The one-dimensional soft-Coulomb model of H₃

Three electrons on a continuous line repel by w(r) = 1/√(r² + 2.25), in atomic units. Fixed nuclei of charges 1, 1 and 1 at x = −4, 0 and 4 attract each with v(x) = −1/√((x + 4)² + 2.25) − 1/√(x² + 2.25) − 1/√((x − 4)² + 2.25). E is the lowest doublet, and E′ the second doublet. Nuclear repulsion is not included.

Bounds, including those on v, orbital energies and Onsager's cost, are rounded outwards (lower ones down, upper ones up). Gaps and the percentage recovered come from the printed numbers.

Cutting the line at ±16 with Neumann conditions can only lower E, and v ≥ −0.195 outside. With one, two or three electrons out there, their repulsion dropped and the rest bounded as below, the energy is at least −1.676 − 0.195 = −1.871, −1.001 − 2 × 0.195 = −1.391 or −3 × 0.195 = −0.585. So a lower bound for |x| < 16 holds on the whole line, up to −1.871.

At the nuclei, v(0) = −1/√18.25 − 2/3 − 1/√18.25 = −1.135 and v(4) = −1/√66.25 − 1/√18.25 − 2/3 = −1.024. Inside the cuts, orbitals 1 to 5 have energies of at least −1.001, −0.873, −0.759, −0.564, −0.429. Dropping w gives E ≥ −2 × 1.001 − 0.873 = −2.875.

Onsager: w is positive definite, so the three electrons with countercharges 0.8, 0.9 and 0.8 at −4, 0 and 4 have energy ≥ 0, self-terms included. In place of their repulsion, v becomes −0.2/√((x + 4)² + 2.25) − 0.1/√(x² + 2.25) − 0.2/√((x − 4)² + 2.25), at a cost of ½(3 + 0.8² + 0.9² + 0.8²)w(0) + 1.44w(4) + 0.64w(8) ≤ 2.113. The new levels inside the cuts give E ≥ −2 × 0.144 − 0.101 − 2.113 = −2.502, recovering 45% of w's effect (about 0.825).

A preliminary trial state gives E ≤ −2.04. Bazley's inequality w ≥ P[P(w + c)⁻¹P]⁻¹P − c holds for any projection P and shift c > 0. If P keeps the orbital products with energy under the cutoff −2.04 + 3c, all others stay at or above −2.04, and a finite matrix gives the bound. Projected singly, the pairs in the orbitals (1,1,2), even or odd under exchange, would trade means for harmonic means:
pair | number | ⟨w⟩ | 1/⟨1/(w + 0.02)⟩ − 0.02
(1,1) even | 1 | 0.425 | 0.357
(1,2) odd | 1.5 | 0.323 − 0.082 ≈ 0.241 | 0.211
(1,2) even | 0.5 | 0.323 + 0.082 ≈ 0.405 | 0.340
First order is about −2.875 + 0.425 + 1.5 × 0.241 + 0.5 × 0.405 ≈ −1.886. The cutoff −1.98 keeps 51 doublets and gives −2.052. The best trial state's main configurations in the first eight orbitals have these uncertified weights.
orbitals | energy | in that matrix's lowest state | in the best trial state
(1,1,2) | −2 × 1.001 − 0.873 = −2.875 | 0.5711 | 0.5640
(1,2,3) | −1.001 − 0.873 − 0.759 = −2.633 | 0.2899 | 0.2921
(1,1,4) | −2 × 1.001 − 0.564 = −2.566 | 0.0729 | 0.0739
(1,3,4) | −1.001 − 0.759 − 0.564 = −2.324 | 0.0266 | 0.0270
(2,3,3) | −0.873 − 2 × 0.759 = −2.391 | 0.0169 | 0.0171
(1,2,5) | −1.001 − 0.873 − 0.429 = −2.303 | 0.0118 | 0.0120
(3,3,4) | −2 × 0.759 − 0.564 = −2.082 | 0.0029 | 0.0037
all others | – | 0.0079 | 0.0102

Rayleigh–Ritz with walls at ±16 gives upper bounds, and gaps are relative to w's effect, 0.825.
c | cutoff | Neumann states | lower | upper | gap | time
0.02 | −1.98 | 51 | −2.0511 | −2.0489 | 0.27% | 60 ms
0.15 | −1.59 | 139 | −2.05019 | −2.04956 | 0.076% | 80 ms
0.3 | −1.14 | 347 | −2.04992 | −2.04969 | 0.028% | 0.14 s
0.7 | 0.06 | 1388 | −2.049788 | −2.049755 | 0.0040% | 1.3 s
With fewer states, Neumann cuts at ±6 give −2.135 inside but only −2.376 outside, and walls there give −1.936. Neumann cuts at ±10 give −2.051 inside and −2.008 outside, and walls there give −2.049. Altogether −2.049788 ≤ E ≤ −2.049755.

The same method encloses the other state.
state | bound without w (inside the cuts) | main orbitals and weight | lower | upper | minus E
second doublet | −2.761 | (1,2,2), 47% | −2.010888 | −2.010840 | [0.038867, 0.038948]

Moving the three nuclei gives:
spacings | nuclear repulsion | that plus E | E′ − E
3, 3 | 2w(3) + w(6) = 0.7580 | [−1.48732, −1.48713] | [0.08266, 0.08368]
3.5, 3.5 | 2w(3.5) + w(7) = 0.6649 | [−1.47411, −1.47375] | [0.05784, 0.05876]
4, 4 | 2w(4) + w(8) = 0.5910236 | [−1.458765, −1.458731] | [0.038867, 0.038948]
4.5, 4.5 | 2w(4.5) + w(9) = 0.5312 | [−1.44599, −1.44585] | [0.02421, 0.02461]
5.5, 5.5 | 2w(5.5) + w(11) = 0.4409 | [−1.43114, −1.43109] | [0.00795, 0.00810]
The total rises at each step outwards.